Casimir inequalities for a spin-(½, ½, 1, 1, 1) Heisenberg strip with five sites, two squares and one pendant spin per cell

Each cell n ∈ ℤ has spins aₙ, bₙ, cₙ, dₙ and fₙ of lengths ½, ½, 1, 1 and 1 (ħ = 1), and

H = Σₙ [aₙ·bₙ + aₙ·cₙ + cₙ·aₙ₊₁ + bₙ·dₙ + dₙ·bₙ₊₁ + cₙ·dₙ + dₙ·fₙ].

Bound the ground-state energy per cell, e, in exact rationals by adding angular momenta.

Bounds and percentage ranges are rounded outwards (lower ends down, upper ends up). The gap and percentages come from the printed bounds.

Averaged over n, let x = ⟨aₙ·bₙ⟩, y = ⟨aₙ·cₙ + cₙ·aₙ₊₁⟩/2, z = ⟨bₙ·dₙ + dₙ·bₙ₊₁⟩/2, u = ⟨cₙ·dₙ⟩ and v = ⟨dₙ·fₙ⟩, so that e = x + 2y + 2z + u + v. A block here is two groups of spins, with one coupling inside each and one between them. The pairs in a group of total length A add up to [A(A + 1) − Σs(s + 1)]/2, and groups of lengths A ≥ B have a scalar product in [−B(A + 1), AB]. A block's lowest level, averaged over its images under the lattice's symmetries, is a linear inequality on the means, and a linear program combines these.

Single bonds give x ≥ −3/4, y ≥ −1, z ≥ −1, u ≥ −2 and v ≥ −2, so e ≥ −3/4 − 2 − 2 − 2 − 2 = −35/4 = −8.75.

Blocks of three spins:
- a₁·(b₁ + c₁) ≥ −½×(3/2 + 1), so x + y ≥ −5/4 (the last optimum had −7/4).
- a₂·(c₁ + c₂) ≥ −½×(2 + 1), so y ≥ −3/4 (was −1).
- b₂·(d₁ + d₂) ≥ −½×(2 + 1), so z ≥ −3/4 (was −1).
- d₁·(c₁ + f₁) ≥ −1×(2 + 1), so u + v ≥ −3 (was −4).
Then e = (x + y) + y + 2z + (u + v) ≥ −5/4 − 3/4 − 3/2 − 3 = −13/2 = −6.5. An optimal point is x = −1/2, y = −3/4, z = −3/4, u = −5/4, v = −7/4.

Blocks of four spins:
- a₂·(c₁ + b₂ + c₂) ≥ −½×(5/2 + 1), so x + 2y ≥ −7/4 (was −2).
- d₁·(b₁ + c₁ + f₁) ≥ −1×(5/2 + 1), so z + u + v ≥ −7/2 (was −15/4).
Then e = (x + 2y) + z + (z + u + v) ≥ −7/4 − 3/4 − 7/2 = −6. An optimal point is x = −1/4, y = −3/4, z = −3/4, u = −5/4, v = −3/2.

Blocks of five spins:
- d₁·(b₁ + c₁ + f₁ + b₂) ≥ −1×(3 + 1), so 2z + u + v ≥ −4 (was −17/4).
Then e = (x + 2y) + (2z + u + v) ≥ −7/4 − 4 = −23/4 = −5.75. An optimal point is x = −3/4, y = −1/2, z = −1/2, u = −2, v = −1. Such blocks of six gain nothing in x, y, z, u and v alone.

All two-group blocks of up to six among seven consecutive spins (ordered a₁, b₁, c₁, d₁, f₁, a₂, …), with 21 unknowns, stay at −23/4.

From above, take products of blocks in which two groups at full length are coupled to their least total spin. The projection theorem gives the moments, and a bond between blocks has their product. Periods of 1 and 2 cells were searched.
- Single spins, repeated every cell: point a₁, d₁ up and b₁, c₁, f₁ down. Then x = −1/4, y = −1/2, z = −1/2, u = −1 and v = −1, so e ≤ −17/4 = −4.25.
- Pairs: nothing lower was found.
- Up to five spins, repeated every cell: couple b₁ + c₁ + f₁ (spin 5/2) with a₁ + d₁ (spin 3/2) to total spin 1, pointing up, so that, for example, ⟨a₁·b₁⟩ = −7/20, ⟨b₁·d₁⟩ = −7/10, ⟨c₁·d₁⟩ = −7/5, ⟨bᶻ₁⟩ = 7/20, ⟨cᶻ₁⟩ = 7/10, ⟨aᶻ₁⟩ = −1/4 and ⟨dᶻ₁⟩ = −1/2. Then x = −7/20, y = (−7/10 − 7/40)/2 = −7/16, z = (−7/10 − 7/40)/2 = −7/16, u = −7/5 and v = −7/5, so e ≤ −49/10 = −4.9.

Numerically, locally translation-invariant density matrices on 9 spins certify e ≥ −5.617 (2 s for the best cluster tried), and a matrix-product state of bond dimension 32 certifies e ≤ −5.506 (1 s). The gap between the rational bounds −23/4 and −49/10 is 0.850, about 15% of |e| ≈ 5.506. By the numerical bounds, the rational lower bound's own error is 15 to 29% of that gap.

The matrix-product state has x = −0.336, y = −0.654, z = −0.581, u = −1.276 and v = −1.424 (uncertified). Its excess over −23/4, which includes its own error, is the sum of each inequality's slack times its multiplier:

inequality | slack | multiplier | product
x + 2y ≥ −7/4 | 0.106 | 1 | 0.106
2z + u + v ≥ −4 | 0.138 | 1 | 0.138

These products, from the rounded means, add up to 0.244.

With coupling J on the v bonds, e = x + 2y + 2z + u + Jv. Other blocks then matter too:
- d₁·(b₁ + c₁ + b₂) ≥ −1×(2 + 1), so 2z + u ≥ −3.
- d₁·(b₁ + f₁) ≥ −1×(3/2 + 1), so z + v ≥ −5/2.

J | optimal x, y, z, u, v | e ≥
0 to 1 | −3/4, −1/2, −1/2, −2, −1 | −19/4 − J
1 to 4 | −3/4, −1/2, −1/2, −1, −2 | −15/4 − 2J